Counting the levels of the field of a Gaussian charge

In the continuum in three dimensions, H = −½∇² + V(r) in atomic units, with V(r) = −erf(0.5r)/r. For E = −0.0053, −0.009 and −0.02, limit the number N(ℓ) of levels below E with angular momentum ℓ, and the total Σ(2ℓ + 1)N(ℓ).

Limits and their constants are rounded outwards to the digits shown (lower ones down, upper ones up), before being turned into whole counts; bounds on q may have an extra margin. The tables' limits and the percentages come from the printed numbers.

In t = ln r, N(ℓ) counts the levels of −d²/dt² − q below −λ², where λ = ℓ + ½ and q = r²(E − V)/0.5. At E = −0.0053, q = 2r erf(0.5r) − 0.0106r², which peaks at r ≈ 94 and vanishes at 189. As q ≤ 94.34 ≤ 10.5², only ℓ ≤ 9 can count (Hardy). Each nodal interval needs its own share of ∫q₊^p dt, where q₊ = max(q, 0) (Bargmann for p = 1, otherwise Glaser–Martin–Grosse–Thirring):
∫q₊ dt ≈ 186.422, times 1/2, gives N ≤ 93.22/λ
∫q₊² dt ≈ 11860, times 3/16, gives N ≤ 2224/λ³
∫q₊⁴ dt ≈ 7.2420×10⁷, times 945/8192, gives N ≤ 8355000/λ⁷
Solvable wells in t, with y ∝ r^b, give both limits. Morse's c + A(2y − y²) has ⌈(√A − √(λ² − c))/|b| − ½⌉ levels. A negative count means none. Interval arithmetic proves:
(a) Aimed at ℓ = 0, y = r/94 allows q ≥ −0.97 + 94(2y − y²), so N ≥ ⌈9.195 − √(λ² + 0.97)⌉.
(b) Aimed at ℓ = 6, y = r/94 allows q ≤ 3.39 + 91(2y − y²), so N ≤ ⌈9.040 − √(λ² − 3.39)⌉ for λ² > 3.39.
(c) Aimed at ℓ = 0, y = r/100 allows q ≤ 100(2y − y²), so N ≤ ⌈9.500 − λ⌉.
The table has the three integral limits that depend on λ, which are to be rounded down, and the lettered ones, which are to be rounded up. Then come the range that all the limits prove, and the true N from a validated node count.
ℓ | p=1 | p=2 | p=4 | (a) | (b) | (c) | proved | N
0 | 186.5 | 17800 | 1070000000 | 8.09 | none | 9.00 | 9 | 9
1 | 62.2 | 659 | 489000 | 7.40 | none | 8.00 | 8 | 8
2 | 37.3 | 143 | 13700 | 6.50 | 7.35 | 7.00 | 7 | 7
3 | 26.7 | 51.9 | 1300 | 5.55 | 6.07 | 6.00 | 6 | 6
4 | 20.8 | 24.5 | 224 | 4.58 | 4.94 | 5.00 | 5 | 5
5 | 16.95 | 13.4 | 54.9 | 3.60 | 3.86 | 4.00 | 4 | 4
6 | 14.4 | 8.10 | 17.1 | 2.62 | 2.81 | 3.00 | 3 | 3
7 | 12.5 | 5.28 | 6.26 | 1.63 | 1.77 | 2.00 | 2 | 2
8 | 10.97 | 3.63 | 2.61 | 0.63 | 0.75 | 1.00 | 1 | 1
9 | 9.82 | 2.60 | 1.20 | −0.36 | −0.27 | 0.00 | 0 | 0
The total is exactly 9 + 24 + 35 + 42 + 45 + 44 + 39 + 30 + 17 = 285. For ℓ ≤ 9, Bargmann alone allows 1798, and all the integrals 1294. Numerically, as λ rises from ½, N drops at λ ≈ 0.98, 2.19, 3.21, 4.21, 5.21, 6.21, 7.21, 8.21 and 9.21. These have Σλ ≈ 46.64 and Σλ³ ≈ 2209, which are 50% and 99% of their Lieb–Thirring limits, 93.22 and 2224.

At E = −0.009, q = 2r erf(0.5r) − 0.018r², which peaks at r ≈ 56 and vanishes at 111. As q ≤ 55.56 ≤ 7.5², only ℓ ≤ 6 can count. The integrals are about 108.85, 4108.8 and 8709300, so N ≤ 54.43/λ, 770.4/λ³ and 1005000/λ⁷.
(a) Aimed at ℓ = 4, y = r/56 allows q ≥ −1.82 + 57(2y − y²), so N ≥ ⌈7.049 − √(λ² + 1.82)⌉.
(b) Aimed at ℓ = 0, y = r/51 allows q ≥ −1.05 + 53(2y − y²), so N ≥ ⌈6.780 − √(λ² + 1.05)⌉.
(c) Aimed at ℓ = 4, y = r/56 allows q ≤ 0.7 + 55(2y − y²), so N ≤ ⌈6.917 − √(λ² − 0.7)⌉ for λ² > 0.7.
(d) Aimed at ℓ = 0, y = r/60 allows q ≤ 61(2y − y²), so N ≤ ⌈7.311 − λ⌉.
ℓ | p=1 | p=2 | p=4 | (a) | (b) | (c) | (d) | proved | N
0 | 108.9 | 6170 | 129000000 | 5.61 | 5.63 | none | 6.82 | 6–7 | 7
1 | 36.3 | 229 | 58900 | 5.03 | 4.96 | 5.68 | 5.82 | 6 | 6
2 | 21.8 | 49.4 | 1650 | 4.20 | 4.07 | 4.57 | 4.82 | 5 | 5
3 | 15.6 | 17.97 | 157 | 3.29 | 3.13 | 3.52 | 3.82 | 4 | 4
4 | 12.1 | 8.46 | 26.9 | 2.35 | 2.16 | 2.50 | 2.82 | 3 | 3
5 | 9.90 | 4.64 | 6.61 | 1.38 | 1.18 | 1.49 | 1.82 | 2 | 2
6 | 8.38 | 2.81 | 2.06 | 0.41 | 0.19 | 0.48 | 0.82 | 1 | 1
The total, 140, is bracketed by 6 + 18 + 25 + 28 + 27 + 22 + 13 = 139 and 7 + 18 + 25 + 28 + 27 + 22 + 13 = 140.

At E = −0.02, q = 2r erf(0.5r) − 0.04r², which peaks at r ≈ 25 and vanishes at 50.0. As q ≤ 25.01 ≤ 5.5², only ℓ ≤ 4 can count. The integrals are about 47.743, 827.03 and 357010, so N ≤ 23.88/λ, 155.1/λ³ and 41190/λ⁷.
(a) Aimed at ℓ = 0, y = r/25 allows q ≥ −1.05 + 26(2y − y²), so N ≥ ⌈4.599 − √(λ² + 1.05)⌉.
(b) Aimed at ℓ = 0, y = r/25 allows q ≤ 25(2y − y²), so N ≤ ⌈4.500 − λ⌉.
ℓ | p=1 | p=2 | p=4 | (a) | (b) | proved | N
0 | 47.8 | 1250 | 5280000 | 3.45 | 4.00 | 4 | 4
1 | 15.92 | 45.96 | 2420 | 2.78 | 3.00 | 3 | 3
2 | 9.56 | 9.93 | 67.5 | 1.89 | 2.00 | 2 | 2
3 | 6.83 | 3.62 | 6.41 | 0.95 | 1.00 | 1 | 1
4 | 5.31 | 1.71 | 1.11 | −0.02 | 0.00 | 0 | 0
The total is exactly 4 + 9 + 10 + 7 = 30.